Weighted clusters for a compass–Heisenberg-type model on a bond-depleted checkerboard lattice, K = (1, 1), J = 0.1

Spins 1/2 with Pauli matrices σ = (X, Y, Z) sit on an infinite checkerboard lattice with 1/3 of its bonds removed. Its 2D cell has two sites (A1, A2), and A1(0,1) is A1 shifted by (0,1) cells. Each cell's four bonds form two symmetry classes:
class 1, K₁ = 1: x-bond A1–A1(0,1); y-bond A2–A2(1,0) (making chains)
class 2, K₂ = 1: z-bonds A1–A2, A1–A2(1,−1) (making chains)
H = Σ K σᵞᵢσᵞⱼ + J Σ σᵢ·σⱼ counts each bond once, with J = 0.1. Here γ is the bond's own axis. Bound the ground-state energy per site, e.

Bounds are rounded outwards (lower ones down, upper ones up). Unless stated otherwise, gaps and percentages come from the printed numbers.

Let k₁, k₂ be the means of ⟨σᵞσᵞ⟩ over each class and c₁, c₂ those of ⟨σ·σ⟩ over each class. Then e = k₁ + k₂ + 0.1 c₁ + 0.1 c₂. A symmetry that permutes the bonds' axes permutes X, Y and Z with them, by a rotation that includes time reversal if the permutation is odd. One bond is diagonal in Bell states, with levels −1.3, −0.9, 1.1, 1.1. Term by term, e ≥ −2 × 1.3 = −2.6000.

Any state bounds e from above. These repeat a unit along the given cell vectors, perhaps with commuting or disjoint gates on top, so that interval arithmetic can evaluate them on the infinite lattice.
optimized unit | repeated by | e ≤
four unentangled spins | (1,1) (1,−1) | −1.2 + 10⁻⁶
four spins with 8 commuting gates exp(−iθSᶻSᶻ), one a bond, in local axes | (1,1) (1,−1) | −1.3572
one 16-site cluster | (2,2) (2,−2) | −1.3056
one 16-site cluster joined by two 4-site, one 3-site and one 2-site gate | (2,2) (2,−2) | −1.3659

For Anderson's cluster bound, spread one cell's total couplings, 2 for k₁, 2 for k₂, 0.2 for c₁ and 0.2 for c₂, over the matching terms in a cluster, to make an operator W. Averaged over its symmetry copies, ⟨W⟩ = 2e in the ground state, so e ≥ λ/2 for its lowest eigenvalue λ. The weights can be tuned, and other terms added with weights that cancel over equivalent places, since neither changes that average. These are five of 38 clusters tried with tuned weights, each the best trade-off of bound and simplicity in its size range, except III, picked as a weaker contrast:
I, a class-1 bond with four of its six neighbours: A1, A1(0,1), A2, A2(1,0), A1(0,−1), A1(0,2)
II, A1 with its four neighbours and two further sites: A1, A2, A2(1,−1), A1(0,1), A1(0,−1), A2(1,0), A2(0,−1)
III, a hexagon with two of its ten neighbours: A1, A2, A2(−1,0), A1(−1,0), A2(0,−1), A1(0,−1), A1(−1,1), A2(1,−1)
IV, a hexagon with four of its ten neighbours: A1, A2, A2(−1,0), A1(−1,0), A2(0,−1), A1(0,−1), A1(−1,1), A2(1,−1), A1(−1,−1), A2(−1,−1)
V, a hexagon with six of its ten neighbours: A1, A2, A2(−1,0), A1(−1,0), A2(0,−1), A1(0,−1), A1(−1,1), A2(1,−1), A1(−1,−1), A2(−1,−1), A1(0,1), A2(1,0)

The table has certified lower bounds on e, with the number of free weights in brackets. The gap is from a row's best bound to the best trial state's energy, relative to that energy's magnitude, 1.3659.
cluster | sites | bonds by class | equal weights | tuned weights | added pair terms | added four-site terms | gap | seconds
I | 6 | 4+2 | −1.6269 | −1.5710 (4) | −1.5654 (10) | −1.5629 (15) | 14% | 0.3
II | 7 | 4+4 | −1.5584 | −1.4728 (4) | −1.4622 (13) | −1.4575 (24) | 6.7% | 0.4
III | 8 | 4+6 | −1.6274 | −1.6161 (2) | −1.6147 (6) | −1.6147 (9) | 18% | 0.5
IV | 10 | 6+7 | −1.5213 | −1.4459 (12) | −1.4330 (46) | not run | 4.9% | 3
V | 12 | 8+8 | −1.4757 | −1.4325 (6) | −1.4257 (25) | not run | 4.4% | 5
On V, tuned weights close 39% of the gap from −1.4757 and added pair terms 6.2%. The 7 sites of II beat the 8 of III by 0.1572.

Number the sites of V from 1 to 12. Each row's terms share its weight evenly.
for | terms | equal weight | mean in a ground state of that W | tuned weight
k₁ | 1–6, 2–3, 4–7, 5–8 | 1 | −0.532 | 1.44
k₁ | 1–11, 2–12, 4–9, 5–10 | 1 | −0.444 | 0.56
k₂ | 1–2, 4–5 | 0.5 | −0.617 | 0.94
k₂ | 1–8, 2–7, 3–4, 5–6 | 1 | −0.704 | 1.03
k₂ | 9–10, 11–12 | 0.5 | −0.809 | 0.03
c₁ | 1–6, 2–3, 4–7, 5–8 | 0.1 | −1.788 | 0.02
c₁ | 1–11, 2–12, 4–9, 5–10 | 0.1 | −1.157 | 0.18
c₂ | 1–2, 4–5 | 0.05 | −0.804 | 0.09
c₂ | 1–8, 2–7, 3–4, 5–6 | 0.1 | −1.104 | 0.11
c₂ | 9–10, 11–12 | 0.05 | −2.269 | 0
Equal weights let k₂ be −0.809 on 9–10 but −0.617 on the equivalent 1–2. Tuning gives these two terms the weights 0.015 and 0.47, and both means become −0.702 in a mixture of the tuned W's lowest states. With these rounded weights, interval Cholesky factorization proves W ≥ −2.8653, so e ≥ −1.4327. The table's −1.4325 comes from a separate certificate, with the weights tuned to seven decimals.

That optimum still tells apart operators that the lattice makes equivalent. Added terms equalize the sets (a), (b) and (c) in turn, each the best of up to four tried, using six of the 19 further free weights.
set | added terms | mean just before its turn | weight
(a) | Z₁Z₅, Z₂Z₄ | 0.601 | −0.14
(a) | Z₁Z₁₂, Z₄Z₁₀, Z₅Z₉, Z₂Z₁₁ | 0.653 | −0.05
(a) | Z₆Z₈, Z₃Z₇ | 0.671 | 0.19
(b) | Z₁Z₄, Z₂Z₅ | −0.600 | 0.14
(b) | Z₇Z₁₁, Z₈Z₁₂, Z₆Z₉, Z₃Z₁₀ | −0.631 | −0.14
(c) | X₁X₅, X₂X₄, Y₁Y₅, Y₂Y₄ | 0.043 | −0.1
(c) | X₁X₁₂, X₄X₁₀, Y₅Y₉, Y₂Y₁₁ | 0.052 | 0.02
(c) | X₅X₉, X₂X₁₁, Y₁Y₁₂, Y₄Y₁₀ | 0.054 | 0.03
(c) | X₆X₈, X₃X₇, Y₆Y₈, Y₃Y₇ | 0.066 | 0.05
The ten earlier weights are now 1.39, 0.61, 0.75, 1.11, 0.14, 0, 0.2, 0.11, 0.09, 0. With this rounding, W ≥ −2.8535, so e ≥ −1.4268, a gain of 0.0059. With unrounded weights, the three steps bring 74%, 19% and 7% of the gain. The table's −1.4257 comes from a separate certificate, with all 25 free weights tuned to seven decimals.

The best lower bound is the table's entry for V with added pair terms, whose certificate isn't printed. So −1.4257 ≤ e ≤ −1.3659, which is 0.1659 to 0.2257 below the unentangled state's −1.2. Diagonalizing 16 sites with periods (2,2) (2,−2) gives an uncertified −1.3953.
uncertified mean | optimum of cluster V | best trial state | difference × coefficient in e
k₁ | −0.4821 | −0.2685 | 0.2136
k₂ | −0.7016 | −0.8540 | −0.1524
c₁ | −1.4963 | −1.4346 | 0.0062
c₂ | −0.9238 | −0.9996 | −0.0076
The last column adds up to 0.0598, which is cluster V's gap.

Retuning cluster IV, without added terms, at other values of J gives these bounds, beside its uncertified means:
J | e ≥ | k₁ | k₂ | c₁ | c₂
−0.5 | −1.3668 | −0.34 | −0.69 | 0.70 | −0.04
−0.3 | −1.2657 | −0.43 | −0.72 | 0.60 | −0.20
−0.1 | −1.2066 | −0.49 | −0.70 | 0.53 | −0.39
0.3 | −1.9800 | −0.47 | −0.68 | −1.55 | −1.23
0.5 | −2.5460 | −0.47 | −0.65 | −1.53 | −1.34
0.9 | −3.7072 | −0.47 | −0.60 | −1.51 | −1.42
Used as a trial state at another J, the original ground state has energy e + (c₁ + c₂)(J − 0.1), which can't be below that row's bound. Since e ≤ −1.3659, J = 0.9 gives c₁ + c₂ ≥ (−3.7072 + 1.3659)/0.8 ≥ −2.927 and J = −0.1 gives c₁ + c₂ ≤ (−1.2066 + 1.3659)/(−0.2) ≤ −0.796.